Inner projections for two particles on a sphere, with softened dipolar repulsion

Two spin-½ fermions on the surface of a sphere in ℝ³ have H = −½(∇₁² + ∇₂²) + V, with V = 20/(1 + r³) along the chord r, for unit radius. E is the lowest level of symmetry ³Dᵉ, whose states are functions of r times x₁y₁ − x₂y₂.

Bounds are rounded outwards (lower ones down, upper ones up). Gaps come from the printed numbers.

Write the state as f(r) times the free state with orbital momenta 0 and 2. On f, H = 3 + K + V, and means ⟨…⟩ have the weight r³(4 − r²) on [0, 2]. Here Krᵏ = ¼k(k + 6) rᵏ − k(k + 2) rᵏ⁻², so Kr² = −8 + 4r² and Kr³ = −15r + (27/4)r³. Its levels are 0, 4, 10, 18, … ⟨Krᵏ⟩ = 0 and ⟨r⟩ = 48/35 give ⟨r²⟩ = 2, ⟨r³⟩ = 64/21, ⟨r⁴⟩ = 24/5, ⟨r⁵⟩ = 256/33, ⟨r⁶⟩ = 64/5, ⟨r⁷⟩ = 3072/143, ⟨r⁸⟩ = 256/7 and ⟨r⁹⟩ = 4096/65.

Schwarz's inequality gives V ≥ |g⟩⟨g|/⟨g²/V⟩ for any g. Choosing g = (K − ε)f makes this weaker repulsion solvable: it lifts as many of K's levels above ε as the quadratic form G = ⟨fg⟩ + ⟨g²/V⟩ has negative directions. Try f = 1, with Kf = 0 and 1/V = (1 + r³)/20:
⟨(1 + r³)f²⟩ = ⟨1 + r³⟩ = 1 + 64/21 = 85/21.
So G = (17/84)ε² − ε, negative from 0 to 4.941. K's next level is 4, so this proves only E − 3 ≥ 4.

At ε = 4.776, two levels must be lifted:
f = 1 − 0.36r² − 0.032r³
g = −1.896 + 0.48r + 0.27936r² − 0.063168r³
⟨fg⟩ ≈ −0.2716
⟨g²/V⟩ ≈ 0.1235;
f = 1 + 1.5r² + 2.1r³
g = −16.776 − 31.5r − 1.164r² + 4.1454r³
⟨fg⟩ ≈ ⟨−16.776 − 31.5r − 26.328r² − 78.3342r³ − 67.896r⁴ + 3.7737r⁵ + 8.70534r⁶⟩ ≈ −536.562
⟨g²/V⟩ ≈ ⟨14.071709 + 52.8444r + 51.565226r² + 10.783986r³ + 39.854135r⁴ + 51.082702r⁵ − 2.428506r⁶ − 12.990265r⁷ − 0.48252456r⁸ + 0.85921706r⁹⟩ ≈ 536.467.
G ≈ [[−0.1481, −0.000975], [−0.000975, −0.095]] is negative definite, so E − 3 ≥ 4.776. Bazley's projection on 1, 2, 4, 8 and 16 of K's eigenfunctions gives 4.000, 4.757, 4.77684, 4.776976808 and 4.776976836.

Building f from the first n of 1, r², r³, …, with Rayleigh–Ritz in the same, encloses E − 3. Gaps are relative to V's shift of this level, about 4.78.
n | lower | upper | gap | time
2 | 4.757 | 4.802 | 0.94% | 10 ms
3 | 4.77670 | 4.77709 | 0.0082% | 10 ms
4 | 4.776931 | 4.776994 | 0.0013% | 20 ms
6 | 4.77697655 | 4.77697687 | 6.7×10⁻⁶% | 20 ms
8 | 4.776976814 | 4.776976839 | 5.2×10⁻⁷% | 40 ms
So, with Bazley's lower bound, 7.776976836 ≤ E ≤ 7.776976839.